An electron on a dipole of charges ±1 at a separation of 3: a moment bootstrap for the energy, and which identities to add

An electron moves around two fixed point charges on the z axis: A, of charge 1, at z = −1.5, and B, of charge −1, at z = 1.5. Its distances are a from A and b from B. E is the ground-state energy. In atomic units, without the constant Coulomb energy between A and B,
  H = −∇²/2 + V, with V = 1/b − 1/a.
A large variational calculation gives E ≈ −0.190151 (computed), and the continuum starts at 0. The task is to prove a lower bound without a basis set.

Use the prolate spheroidal coordinates λ = (a + b)/3 and μ = (a − b)/3, and let p = λ² − μ², so that λ ≥ 1, −1 ≤ μ ≤ 1 and V = 4μ/(3p). The lowest state is unique and has no nodes, so it is a function of λ and μ. With Δ = ∇²,
  |∇λ|² = 4(λ² − 1)/(9p), |∇μ|² = 4(1 − μ²)/(9p), ∇λ·∇μ = 0, Δλ = 8λ/(9p), Δμ = −8μ/(9p).

Let ψ be the lowest state, ⟨X⟩ the mean of X with weight |ψ|², and g = ∇ ln ψ. For any function f, ⟨f(H − E)⟩ = 0, which after integrating by parts reads
  ⟨f|g|²/2 + f(V − E) − Δf/4⟩ = 0.
For any vector field Y, integrating by parts gives
  ⟨Y·g + div Y/2⟩ = 0,
where div(h∇v) = ∇h·∇v + hΔv. Here Y and ∇f must stay bounded near the charges, have no jumps, and grow at most like a power, so that no boundary term is left. The bootstrap keeps a few of these identities, forgets that they come from a wave function, and allows any probability distribution of the configuration and of g that satisfies them. The bound is the lowest energy of any allowed distribution. An identity that this distribution already satisfies can't improve it alone. One that it violates may not either, if other distributions tie with it. To prove a bound, add the identities with multipliers, so that f and Y become sums. Completing the square in g gives
  ⟨f(V − E) − Δf/4 + div Y/2 − |Y|²/(2f)⟩ ≤ 0, provided that f ≥ 0.
So if the function in these brackets is nowhere negative with E₀ in place of E, then (E − E₀)⟨f⟩ ≥ 0, and E ≥ E₀. “Proved” means that this was verified rigorously for all configurations by Bernstein subdivision. Proved bounds are rounded down, and the gaps and their percentages come from the bounds and E as printed. Limits are for ε → 0⁺, and a vanishing probability can still add to a mean that is large there. The distributions are rounded, so they meet even the kept identities only to within about 3% of their terms.

Each round scans a list of 28 simple identities for single additions, taking each f with its matching Y. It also looks for groups, by adding all the identities up to some degree and, if they gain, dropping the least useful in turn. It sets aside additions that gain too little, are numerically doubtful, or would bring more than 6 new identities or 17 in all. Of the rest it keeps the one with the largest estimate of ln(old gap/new gap)/(n + 1), even if another has a better bound. Here n is the number of identities added, and the gap is to the computed E. Any other additions shown are picked afterwards, and only if their bounds are worse and don't nearly tie. The tests on the distributions also come afterwards, and play no part in the choice.

Start with (1) and (2):
  (1) f = 1: ⟨|g|²⟩/2 + 4⟨μ/p⟩/3 − E = 0.
  (2) Y = ∇λ: ⟨∇λ·g⟩ + 4⟨λ/p⟩/9 = 0.
With f = 1 and Y = 3∇λ, E ≥ −2 is proved, which leaves a gap of 1.8 to the computed E.
The allowed distribution with the lowest energy is about this one (computed), which no wave function has:
  probability 1 at λ = 1/ε + 1, μ = 0 (far away, in the midplane), with g = −3∇λ
  probability 6ε at λ = 1, μ = ε − 1 (at A), with g = −3∇λ

Round 1. Some of the candidate identities, tested on this distribution with E = −2:
  (3) f = μ: ⟨μ|g|²⟩/2 + 2⟨μ/p⟩/9 + 4⟨μ²/p⟩/3 − E⟨μ⟩ = 0.
    Here the left side is 0 − 0.67 + 4.00 + 0 ≈ 3.33.
  (4) Y = μ∇λ: ⟨μ∇λ·g⟩ + 4⟨λμ/p⟩/9 = 0.
    Here the left side is 0 − 1.33 ≈ −1.33.
  (5) Y = ∇μ: ⟨∇μ·g⟩ − 4⟨μ/p⟩/9 = 0.
    Here the left side is 0 + 1.33 ≈ 1.33.
  (6) f = λ: ⟨λ|g|²⟩/2 + 4⟨λμ/p⟩/3 − 2⟨λ/p⟩/9 − E⟨λ⟩ = 0.
    Here the left side tends to +∞.
  (7) Y = λ∇λ: ⟨λ∇λ·g⟩ + 2⟨λ²/p⟩/3 − 2⟨1/p⟩/9 = 0.
    Here the left side tends to −∞.
Adding identities to those kept so far would give (computed):
  (3) and (4): E ≥ −1.69
  (5) and (6): E ≥ −0.22
  (6) and (7): E ≥ −1.43
Keep (5) and (6). Leaving one of them out would give, for example (computed):
  (5) alone: E ≥ −0.35
  (6) alone: E ≥ −1.43
With f = 1 + 0.12λ and Y = 1.626∇λ + 1.93∇μ, E ≥ −0.223 is proved, which leaves a gap of 0.033.
The allowed distribution with the lowest energy is about this one (computed), which no wave function has:
  probability 0.7 at λ = 2.2, μ = −1 (on the axis, 1.8 from A), with g = −1.29∇λ − 1.53∇μ
  probability 0.3 at λ = 1, μ = −0.64 (between A and B, 0.54 from A), with g = −1.45∇λ − 1.72∇μ

Round 2. Some of the candidate identities, tested on this distribution with E = −0.223:
  (8) Y = λμ∇λ: ⟨λμ∇λ·g⟩ + 2⟨λ²μ/p⟩/3 − 2⟨μ/p⟩/9 = 0.
    Here the left side is 0.883 − 0.805 + 0.113 ≈ 0.191.
  (9) Y = λ∇μ: ⟨λ∇μ·g⟩ − 4⟨λμ/p⟩/9 = 0.
    Here the left side is −0.229 + 0.323 ≈ 0.094.
  (10) Y = μ∇μ: ⟨μ∇μ·g⟩ + 2⟨1/p⟩/9 − 2⟨μ²/p⟩/3 = 0.
    Here the left side is 0.147 + 0.153 − 0.260 ≈ 0.040.
  (3) as above.
    Here the left side is −0.385 − 0.113 + 0.521 − 0.199 ≈ −0.176.
Adding identities to those kept so far would give (computed):
  (8): E ≥ −0.217
  (9): E ≥ −0.214
  (10): E ≥ −0.214
  (3): E ≥ −0.201
Keep (3). With f = 1 + 0.145λ − 0.2μ and Y = 1.827∇λ + 2.2∇μ, E ≥ −0.2016 is proved, which leaves a gap of 0.011.
The allowed distribution with the lowest energy is about this one (computed), which no wave function has:
  probability 0.621 at λ = 1.88, μ = −1 (on the axis, 1.3 from A), with g = −1.24∇λ − 1.49∇μ
  probability 0.28 at λ = 1, μ = −0.58 (between A and B, 0.63 from A), with g = −1.45∇λ − 1.74∇μ
  probability 0.099 at λ = 3.8, μ = 1 (on the axis, 4.2 from B), with g = −1.35∇λ − 1.63∇μ

Round 3. Some of the candidate identities, tested on this distribution with E = −0.2016:
  (4) as above.
    Here the left side is 0.283 − 0.301 ≈ −0.018.
  (9) as above.
    Here the left side is −0.217 + 0.301 ≈ 0.084.
  (11) Y = μ²∇λ: ⟨μ²∇λ·g⟩ + 4⟨λμ²/p⟩/9 = 0.
    Here the left side is −0.402 + 0.280 ≈ −0.122.
  (12) Y = λ²∇μ: ⟨λ²∇μ·g⟩ − 4⟨λ²μ/p⟩/9 = 0.
    Here the left side is −0.217 + 0.446 ≈ 0.229.
  (7) as above.
    Here the left side is −0.869 + 0.930 − 0.150 ≈ −0.089.
  (10) as above.
    Here the left side is 0.126 + 0.150 − 0.263 ≈ 0.013.
Adding identities to those kept so far would give (computed):
  (4) and (9): E ≥ −0.1981
  (9): E ≥ −0.1998
  (11): E ≥ −0.2004
  (12): E ≥ −0.2002
  (7): E ≥ −0.2002
  (4): E ≥ −0.2009
  (10): E ≥ −0.2011
Keep (4) and (9). With f = 1 + 0.155λ − 0.23μ and Y = (1.696 − 0.24μ)∇λ + (1.982 + 0.2λ)∇μ, E ≥ −0.1982 is proved, which leaves a gap of 0.0080.
The allowed distribution with the lowest energy is about this one (computed), which no wave function has:
  probability 0.56 at λ = 1.87, μ = −0.54 (2.0 from A), with g = −1.29∇λ − 1.67∇μ
  probability 0.28 at λ = 1.9, μ = −1 (on the axis, 1.4 from A), with g = −1.27∇λ − 1.55∇μ
  probability 0.16 at λ = 1, μ = −0.47 (between A and B, 0.80 from A), with g = −1.43∇λ − 1.73∇μ
  probability 0.37ε at λ = 1, μ = ε − 1 (at A), with g = −1.4∇λ − 1.58∇μ

Round 4. Some of the candidate identities, tested on this distribution with E = −0.1982:
  (11) as above.
    Here the left side is −0.231 + 0.235 ≈ 0.004.
  (7) as above.
    Here the left side is −0.768 + 0.926 − 0.149 ≈ 0.009.
  (13) f = μ²: ⟨μ²|g|²⟩/2 − 2⟨1/p⟩/9 + 2⟨μ²/p⟩/3 + 4⟨μ³/p⟩/3 − E⟨μ²⟩ = 0.
    Here the left side is 0.193 − 0.149 + 0.259 − 0.455 + 0.095 ≈ −0.057.
  (10) as above.
    Here the left side is 0.107 + 0.149 − 0.259 ≈ −0.003.
Adding identities to those kept so far would give (computed):
  (11): no gain (meaning under about 1% of what is left to gain)
  (7) and (13): E ≥ −0.1951
  (10): E ≥ −0.1979
Keep (7) and (13). Leaving one of them out would give, for example (computed):
  (7) alone: E ≥ −0.1976
  (13) alone: E ≥ −0.1963
With f = 1 + 0.514λ − 0.43μ − 0.1μ² and Y = (2.012 + 0.4λ − 0.32μ)∇λ + (2.146 + 0.8λ)∇μ, E ≥ −0.1953 is proved, which leaves a gap of 0.0051.
The allowed distribution with the lowest energy is about this one (computed), which no wave function has:
  probability 0.657 at λ = 1.87, μ = −0.84 (1.5 from A), with g = −1.35∇λ − 1.62∇μ
  probability 0.18 at λ = 1.77, μ = −0.2 (2.4 from A), with g = −1.4∇λ − 1.79∇μ
  probability 0.093 at λ = 1, μ = −0.85 (between A and B, 0.23 from A), with g = −1.49∇λ − 1.63∇μ
  probability 0.07 at λ = 1, μ = −0.16 (between A and B, 1.3 from A), with g = −1.56∇λ − 1.86∇μ

Round 5. Some of the candidate identities, tested on this distribution with E = −0.1953:
  (14) f = λ²: ⟨λ²|g|²⟩/2 + 2⟨1/p⟩/9 − 2⟨λ²/p⟩/3 + 4⟨λ²μ/p⟩/3 − E⟨λ²⟩ = 0.
    Here the left side is 1.38 + 0.16 − 0.94 − 1.37 + 0.59 ≈ −0.18.
  (15) f = λ³: ⟨λ³|g|²⟩/2 + 2⟨λ/p⟩/3 − 4⟨λ³/p⟩/3 + 4⟨λ³μ/p⟩/3 − E⟨λ³⟩ = 0.
    Here the left side is 2.45 + 0.63 − 3.03 − 2.21 + 1.07 ≈ −1.09.
  (16) Y = λμ∇μ: ⟨λμ∇μ·g⟩ + 2⟨λ/p⟩/9 − 2⟨λμ²/p⟩/3 = 0.
    Here the left side is 0.161 + 0.211 − 0.372 ≈ 0.000.
  (8) as above.
    Here the left side is 0.581 − 0.683 + 0.112 ≈ 0.010.
  (10) as above.
    Here the left side is 0.117 + 0.156 − 0.275 ≈ −0.002.
Adding identities to those kept so far would give (computed):
  (14) and (15): E ≥ −0.1919
  (16): no gain
  (8): no gain
  (10): E ≥ −0.1948
Keep (14) and (15). Leaving one of them out would give, for example (computed):
  (15) alone: no gain
  (14) alone: no gain
With f = 1 + 0.2928λ − 0.32μ − 0.073λ² − 0.07μ² + 0.006λ³ and Y = (1.7641 − 0.09λ − 0.452μ)∇λ + (1.9755 + 0.32λ)∇μ, E ≥ −0.19197 is proved, which leaves a gap of 0.0018.
The allowed distribution with the lowest energy is about this one (computed), which no wave function has:
  probability 0.535 at λ = 1.55, μ = −0.87 (1.0 from A), with g = −1.32∇λ − 1.62∇μ
  probability 0.25 at λ = 2.15, μ = −0.25 (2.9 from A), with g = −1.18∇λ − 1.87∇μ
  probability 0.082 at λ = 1, μ = −0.2 (between A and B, 1.2 from A), with g = −1.37∇λ − 1.78∇μ
  probability 0.073 at λ = 3.7, μ = −1 (on the axis, 4.1 from A), with g = −1.15∇λ − 1.93∇μ
  probability 0.06 at λ = 1, μ = −0.83 (between A and B, 0.26 from A), with g = −1.42∇λ − 1.59∇μ

Round 6. Some of the candidate identities, tested on this distribution with E = −0.19197:
  (11) as above.
    Here the left side is −0.246 + 0.243 ≈ −0.003.
  (10) as above.
    Here the left side is 0.108 + 0.148 − 0.261 ≈ −0.005.
  (17) Y = μ²∇μ: ⟨μ²∇μ·g⟩ + 4⟨μ/p⟩/9 − 8⟨μ³/p⟩/9 = 0.
    Here the left side is −0.078 − 0.213 + 0.295 ≈ 0.004.
  (12) as above.
    Here the left side is −0.441 + 0.444 ≈ 0.003.
  (16) as above.
    Here the left side is 0.148 + 0.205 − 0.364 ≈ −0.011.
Adding identities to those kept so far would give (computed):
  (11): no gain
  (10): E ≥ −0.19185
  (11), (12) and (17): E ≥ −0.19112
  (16): no gain
  (12): E ≥ −0.19187
Keep (11), (12) and (17). Leaving one of them out would give, for example (computed):
  (11) and (12) alone: E ≥ −0.19162
  (11) and (17) alone: E ≥ −0.19167
With f = 1 + 0.2312λ − 0.251μ − 0.071λ² − 0.223μ² + 0.006λ³ and Y = (1.77303 − 0.13λ − 0.306μ − 0.28μ²)∇λ + (2.0258 + 0.31λ − 0.07λ² − 0.2μ²)∇μ, E ≥ −0.19117 is proved, which leaves a gap of 0.0010.
The allowed distribution with the lowest energy is about this one (computed), which no wave function has:
  probability 0.477 at λ = 1.52, μ = −0.88 (0.96 from A), with g = −1.3∇λ − 1.74∇μ
  probability 0.3 at λ = 1.99, μ = −0.35 (2.5 from A), with g = −1.23∇λ − 1.82∇μ
  probability 0.098 at λ = 3.7, μ = −1 (on the axis, 4.1 from A), with g = −1.08∇λ − 1.66∇μ
  probability 0.064 at λ = 1, μ = −0.13 (between A and B, 1.3 from A), with g = −1.4∇λ − 1.89∇μ
  probability 0.061 at λ = 1, μ = −0.83 (between A and B, 0.26 from A), with g = −1.4∇λ − 1.74∇μ

Round 7. Some of the candidate identities, tested on this distribution with E = −0.19117:
  (10) as above.
    Here the left side is 0.113 + 0.146 − 0.263 ≈ −0.004.
  (18) Y = λ²μ∇λ: ⟨λ²μ∇λ·g⟩ + 8⟨λ³μ/p⟩/9 − 4⟨λμ/p⟩/9 = 0.
    Here the left side is 1.30 − 1.54 + 0.30 ≈ 0.06.
  (19) Y = λμ²∇μ: ⟨λμ²∇μ·g⟩ + 4⟨λμ/p⟩/9 − 8⟨λμ³/p⟩/9 = 0.
    Here the left side is −0.111 − 0.298 + 0.417 ≈ 0.008.
  (16) as above.
    Here the left side is 0.157 + 0.204 − 0.366 ≈ −0.005.
  (20) Y = λ²∇λ: ⟨λ²∇λ·g⟩ + 8⟨λ³/p⟩/9 − 4⟨λ/p⟩/9 = 0.
    Here the left side is −1.69 + 2.10 − 0.41 ≈ 0.00.
Adding identities to those kept so far would give (computed):
  (10): E ≥ −0.19105
  (18): E ≥ −0.19095
  (19): E ≥ −0.19110
  (16): E ≥ −0.19110
  (20): no gain
Keep (18). With f = 1 + 0.2604λ − 0.2575μ − 0.081λ² − 0.224μ² + 0.007λ³ and Y = (1.76993 − 0.12λ − 0.335μ − 0.255μ² + 0.005λ²μ)∇λ + (1.9804 + 0.39λ − 0.08λ² − 0.2μ²)∇μ, E ≥ −0.19098 is proved, which leaves a gap of 0.00083.
One more round was tried, but did not end in a better proved bound.

With 15 identities, the gap is 0.046% of the first one, and 0.44% of the binding energy.